An electron in an island with two mirror planes and 11 facets

In nm, the crystal is cut out by z ≥ 0, x + y ≤ 4, x + z ≤ 4 and x + y + z ≤ 6, with their images under sign changes of x and y. Bound the lowest eigenvalue λ of the continuum −∇² with hard walls, and the confinement energy 38.1λ/m meV for an effective mass of m = 0.2 electron masses.

Bounds are rounded outwards (lower ones down, upper ones up). Gaps, percentages and energies in meV come from the printed bounds.

facet | copies | corners | area | distance from (0, 0, 3/2) | copies×area/distance
z = 0 | 1 | (0, −4, 0), (4, 0, 0), (0, 4, 0), (−4, 0, 0) | 32 | 3/2 | 64/3
x + y = 4 | 4 | (4, 0, 0), (0, 4, 0), (0, 4, 2), (2, 2, 2) | 6√2 | 2√2 | 12
x + z = 4 | 2 | (2, −2, 2), (4, 0, 0), (2, 2, 2), (0, 2, 4), (0, −2, 4) | 12√2 | 5√2/4 | 96/5
x + y + z = 6 | 4 | (2, 2, 2), (0, 4, 2), (0, 2, 4) | 2√3 | 3√3/2 | 16/3

The volume is 16 + 32 + 20 + 12 = 80, and a ball of that volume has a lower level (Faber–Krahn), so λ ≥ 1.381. A trial state that is constant on scaled copies of the surface gives λ ≤ π²Σ(area/distance)/(3×volume) ≈ π²×57.867/(3×80.000), at most 2.380.

The section at height z has the area S = 32 − 2z² for 0 ≤ z ≤ 2 and 64 − 24z + 2z² for 2 ≤ z ≤ 4. By Faber–Krahn in the plane it costs at least V = (2.4048255…)²π/S, so the lowest level of −f″ + Vf is a lower bound. With each slab's least V, integrate −f″ + Vf = 1.47f downwards from f(4) = 0:

down to z | largest S | V ≥ | −f′/f
3.75 | 2.125 | 8.54 | 4.57
3.5 | 4.500 | 4.03 | 2.48
3.25 | 7.125 | 2.54 | 1.71
3 | 10.00 | 1.81 | 1.26
2.75 | 13.13 | 1.38 | 0.940
2.5 | 16.50 | 1.10 | 0.685
2.25 | 20.13 | 0.902 | 0.461
2 | 24.00 | 0.757 | 0.251
1.75 | 25.88 | 0.702 | 0.052
1.5 | 27.50 | 0.660 | −0.152
1.25 | 28.88 | 0.629 | −0.380
1 | 30.00 | 0.605 | −0.665
0.75 | 30.88 | 0.588 | −1.07
0.5 | 31.50 | 0.576 | −1.79
0.25 | 31.88 | 0.569 | −3.70
0 | 32.00 | 0.567 | −69

With no node, λ ≥ 1.47. Among states even under x → −x and y → −y, Liu's Crouzeix–Raviart bound (9072 faces) puts the first two levels above 1.67 and 3.26. Given the second, Lehmann–Goerisch turns each Ritz upper bound into a lower one, here with polynomials on 44 tetrahedra:

degree | functions | lower | upper | gap/upper | time
2 | 56 | 1.78 | 1.90 | 6.3% | 20 ms
3 | 191 | 1.8439 | 1.8473 | 0.18% | 30 ms
4 | 456 | 1.84560 | 1.84606 | 0.025% | 60 ms
6 | 1552 | 1.845854 | 1.845917 | 0.0034% | 0.3 s

With 1.845854 ≤ λ ≤ 1.845917, the energy is 351.635 to 351.648 meV, of which Faber–Krahn proves 75% and the slices 80%. The lowest level that is odd under x → −x lies in [3.5285, 3.5321], by the same method, so it is 320.53 to 321.23 meV higher. The lowest level that is odd under y → −y lies in [2.6971, 2.6989], by the same method, so it is 162.15 to 162.51 meV higher.